Lower bounds from spin-reflection positivity for a C₁₁H₁₁ radical with one hexagon in the Pariser–Parr–Pople model

The molecule is C₁₁H₁₁, with the SMILES [CH2]c1c(C=C)cccc1C=C. Its 11 carbons, numbered in that order, have one π orbital each, and the 11 bonds are 1–2–3–4–5, 6–7–8–9–10–11, 2–9 and 3–6. The Hamiltonian is H = −t Σ hᵢⱼ + U Σ nᵢ↑nᵢ↓ + Σ Vᵢⱼ(nᵢ − 1)(nⱼ − 1), where hᵢⱼ = Σσ (c†ᵢσ cⱼσ + h.c.) hops along a bond. Here t = 2.4 eV and U = 11.13 eV. The geometry is idealized as flat, with bonds of 1.4 Å, regular rings, radial bonds from the rings and 120° angles in the chains; 2–3–4–5 and 2–9–10–11 are trans. The last sum has each pair of atoms once. At r Å apart, Vᵢⱼ is the Mataga–Nishimoto form U/(1 + Ur/14.4) rounded to 0.01 eV, which at the shortest distances gives 5.35 eV at 1.40 Å, 3.87 eV at 2.425 Å and 3.52 eV at 2.80 Å.

E(M) is the lowest energy of this finite lattice model with 11 π electrons and Sᶻ = M, that is, with total spin at least M. We certify these energies and the spin gap.

Bounds are rounded outwards (lower ones down, upper ones up), unless marked ≈. Differences and percentages come from the printed numbers, and errors marked < are rounded up.

Atoms 1, 3, 5, 7, 9 and 11 form one sublattice, against five in the other, and we start from half the difference, M = 1/2. Exchange particles and holes for the down spins, with a sign on one sublattice. A state becomes a 462×462 matrix W, indexed by the occupations a of six up electrons and b of six down holes. H acts as L(W) = TW + WT + D∘W, where T is the spinless hopping, ∘ multiplies entries, and D(a, b) = ½Σᵢⱼ Vᵢⱼ(aᵢ − bᵢ)(aⱼ − bⱼ) with Vᵢᵢ = 11.13 eV. Moving one electron from atom 1 to 2 costs D = 11.13 − 5.35 = 5.78 eV. The matrix V has no eigenvalue below 4.46 eV, so the cross term −a·Vb is minus a Gram matrix.

Replacing a Hermitian W by |W| can't raise that term and changes no other, so some lowest state has W₀ ⪰ 0 (Lieb). If W ≻ 0 and L(W) ⪰ eW, then E(1/2) tr(W₀W) = tr(W₀L(W)) ≥ e tr(W₀W). This matrix form of Barta's bound needs only 462×462 factorizations for 213,444 amplitudes. The Hückel levels are ±5.527, ±3.883, ±3.127, ±2.400, ±1.483 and 0 eV. W = 1 has L(W) = 2T, so the lowest six give e ≈ 2×(−16.420) = −32.840 eV. The best determinant found gives −17.67200 eV and a converged Lanczos vector −19.89735 eV. Errors below are measured from the latter, as shares of the correlation energy between the two, 2.22535 eV.

The matrix exp(−βT) is a projected spin-density-wave state, and multiplying its entries by exp(−gD), a Jastrow factor, keeps it positive (β and g are in 1/eV). With tr W² = 1 and δ = 10⁻⁷ added to the diagonal, the largest e and the Rayleigh quotient bracket E(1/2) (a dash is below −100):

β | g = 0 | g = 0.02 | g = 0.05 | g = 0.07 | g = 0.1
0.15 | [−23.8, −14.3] | [−24.4, −13.4] | [−25.4, −12.0] | [−25.9, −11.1] | [−26.8, −9.7]
0.3 | [−71, −17.9] | [−27.6, −17.9] | [−21.9, −17.3] | [−22.6, −16.6] | [−23.6, −15.4]
0.4 | [–, −18.2] | [−59, −18.6] | [−21.4, −18.6] | [−21.4, −18.3] | [−22.4, −17.3]
0.7 | [–, −17.4] | [–, −18.4] | [−41, −19.35] | [−26.3, −19.55] | [−24.0, −19.28]
1.5 | [–, −16.5] | [–, −17.7] | [−70, −18.99] | [−54, −19.41] | [−42, −19.49]
3 | [–, −16.3] | [–, −17.6] | [–, −18.8] | [–, −19.30] | [–, −19.42]

The best lower bound here, at β = 0.4 and g = 0.05, errs by 68%, and the best upper bound, at β = 0.7 and g = 0.07, by 16%. Lanczos vectors grown from W = 1 needn't be positive, so δ is tuned for their lower bounds.

steps | least eigenvalue of W | δ | E(1/2) ≥ | error | E(1/2) ≤ | error
4 | −0.04 | 0.1 | −25.17 | 237% | −16.214 | 166%
8 | −0.009 | 0.1 | −22.51 | 117% | −19.411 | 22%
12 | −0.006 | 0.1 | −25.50 | 252% | −19.825 | 3.3%
16 | −0.001 | 0.03 | −24.19 | 193% | −19.8915 | 0.26%
24 | −6×10⁻⁵ | 3×10⁻⁴ | −20.14 | 11% | −19.89731 | 0.0018%
32 | −4×10⁻⁶ | 10⁻⁴ | −20.06 | 7.3% | −19.89735 | <0.0005%

After 87 Lanczos steps, W's eigenvalues begin 0.854, 0.245, 0.233, 0.173 and 0.148. With δ = 10⁻⁹ it proves −19.89737 ≤ E(1/2) ≤ −19.89735 eV, in 4.0 s. Other sectors go the same way.

M | size of W | free electrons | E(M) ≥ | E(M) ≤ | E(M) − E(M − 1)
1/2 | 462 | −32.840 | −19.8974 | −19.8973 | –
3/2 | 330 | −29.874 | −17.8854 | −17.8852 | [2.0119, 2.0122]
5/2 | 165 | −25.074 | −15.0734 | −15.0733 | [2.8118, 2.8121]
7/2 | 55 | −18.820 | −11.3190 | −11.3189 | [3.7543, 3.7545]
9/2 | 11 | −11.054 | −6.4765 | −6.4764 | [4.8424, 4.8426]
11/2 | 1 | 0.000 | 0.0000 | 0.0000 | [6.4764, 6.4765]

So the ground state is a doublet, and the lowest state of higher spin is 2.0119 to 2.0122 eV above it, against 2.966 eV for free electrons.